Ground-state positivity for a compass model on a triangular prism

Each site has a spin ½ with Pauli matrices X, Y, Z, and a string is a product of these. Without a trial state, bound ⟨O⟩ from below in every ground state, for
  (a) H = −3X₁X₂ − 3Z₁Z₃ − 2Y₁Y₄ − X₂X₃ − Y₂Y₅ − 3Y₃Y₆ − 3X₄X₅ − 3X₄X₆ − Z₅Z₆
    O = X₄X₅
  (b) H = −4X₁X₂ − 4Z₁Z₃ − X₁X₄ − 4Y₂Y₃ − X₂X₅ − X₃X₆ − 4Z₄Z₅ − 4Y₄Y₆ − 4Z₅Z₆
    O = Z₁Z₃
  (c) H = Z₁Z₂ + Y₁Y₃ + X₁X₄ + Z₂Z₃ + X₂X₅ + X₃X₆ + Y₄Y₅ + Z₄Z₆ + Z₅Z₆
    O = −X₃X₆

Lower bounds are rounded down. Percentages come from the rounded numbers as printed.

(a) No operator A can lower a ground state's energy E₀, so ⟨A†[H, A]⟩ = ⟨A†(H − E₀)A⟩ ≥ 0. Write Re for the Hermitian part. Squares have nonnegative means in any state. Take
  A₁ = 4Y₅ + 3iX₄Z₅
    [H, A₁] = −12Y₁Z₄Z₅ + 6Y₂X₄X₅ − 24iX₄Z₅ − 18Y₅ + 8iX₅Z₆
    Re(A₁†[H, A₁]) = −144 + 36Y₁Y₄ + 18Y₂Y₅ + 150X₄X₅ + 32Z₅Z₆
  A₂ = 4Z₅ − 3iX₄Y₅
    [H, A₂] = 12Y₁Z₄Y₅ − 8iY₂X₅ + 24iX₄Y₅ − 18Z₅ + 6X₄X₅Z₆
    Re(A₂†[H, A₂]) = −144 + 36Y₁Y₄ + 32Y₂Y₅ + 150X₄X₅ + 18Z₅Z₆
  A₃ = 10Z₄ − 6iY₄X₅ − 5Y₂Z₄Y₅ − 5Z₄Z₅Z₆
    A₃†A₃ = 186 − 120X₄X₅ − 100Y₂Y₅ − 100Z₅Z₆
Let W = 2Re(A₁†[H, A₁]) + 2Re(A₂†[H, A₂]) + A₃†A₃, and compare it with O term by term:
operator | coefficient in W | in 480·O
X₄X₅ | 2·150 + 2·150 − 120 = 480 | 480
Y₁Y₄ | 2·36 + 2·36 = 144 | 0
Y₂Y₅ | 2·18 + 2·32 − 100 = 0 | 0
Z₅Z₆ | 2·32 + 2·18 − 100 = 0 | 0
1 | 2·(−144) + 2·(−144) + 186 = −390 | 0
So 480·O = W + 390 − 144Y₁Y₄. As ⟨W⟩ ≥ 0 and no string's mean exceeds 1 in size, ⟨O⟩ ≥ (390 − 144)/480 = 0.5125.

Numerically (uncertified) the least mean is 0.909, of which the bound proves 56%.

(b) Take
  A₁ = 2X₁ + iY₁Z₃
    [H, A₁] = 8Z₁X₂Z₃ − 16iY₁Z₃ − 8X₁ + 2Z₁Z₃X₄ + 8Y₁Y₂X₃ − 2Y₁Y₃X₆
    Re(A₁†[H, A₁]) = −32 + 8X₁X₂ + 40Z₁Z₃ + 2X₁X₄ + 8Y₂Y₃ + 2X₃X₆
  A₂ = 4 − 9Z₁Z₃ + 4iY₁X₂Z₃ − 4iZ₁Y₂X₃ + iZ₁Y₃X₆
    A₂†A₂ = 130 − 72Z₁Z₃ − 72X₁X₂ − 72Y₂Y₃ − 18X₃X₆ + 8X₁X₂X₃X₆
Let W = 9Re(A₁†[H, A₁]) + A₂†A₂:
operator | in W | in 288·O
Z₁Z₃ | 9·40 − 72 = 288 | 288
X₁X₂ | 9·8 − 72 = 0 | 0
X₁X₄ | 9·2 = 18 | 0
Y₂Y₃ | 9·8 − 72 = 0 | 0
X₃X₆ | 9·2 − 18 = 0 | 0
X₁X₂X₃X₆ | 8 | 0
1 | 9·(−32) + 130 = −158 | 0
So 288·O = W + 158 − 18X₁X₄ − 8X₁X₂X₃X₆. Thus ⟨O⟩ ≥ (158 − 18 − 8)/288 = 11/24 ≥ 0.4583.

Numerically the least mean is 0.580, of which the bound proves 79%.

(c) Take
  A₁ = 4Z₆ + iX₃Y₆
    [H, A₁] = 2Y₁Z₃Y₆ − 2Z₂Y₃Y₆ − 8iX₃Y₆ − 2Z₆ + 2X₃Z₄X₆ + 2X₃Z₅X₆
    Re(A₁†[H, A₁]) = −16 − 2Y₁Y₃ − 2Z₂Z₃ − 34X₃X₆ − 2Z₄Z₆ − 2Z₅Z₆
  A₂ = 2Z₃ + iY₃X₆ − iY₁X₃ + Z₂
    A₂†A₂ = 7 + 4X₃X₆ + 4Y₁Y₃ + 4Z₂Z₃
Let W = 2Re(A₁†[H, A₁]) + A₂†A₂:
operator | in W | in 64·O
X₃X₆ | 2·(−34) + 4 = −64 | −64
Y₁Y₃ | 2·(−2) + 4 = 0 | 0
Z₂Z₃ | 2·(−2) + 4 = 0 | 0
Z₄Z₆ | 2·(−2) = −4 | 0
Z₅Z₆ | 2·(−2) = −4 | 0
1 | 2·(−16) + 7 = −25 | 0
So 64·O = W + 25 + 4Z₄Z₆ + 4Z₅Z₆. Thus ⟨O⟩ ≥ (25 − 4 − 4)/64 = 17/64 ≥ 0.2656.

Numerically the least mean is 0.512, of which the bound proves 52%.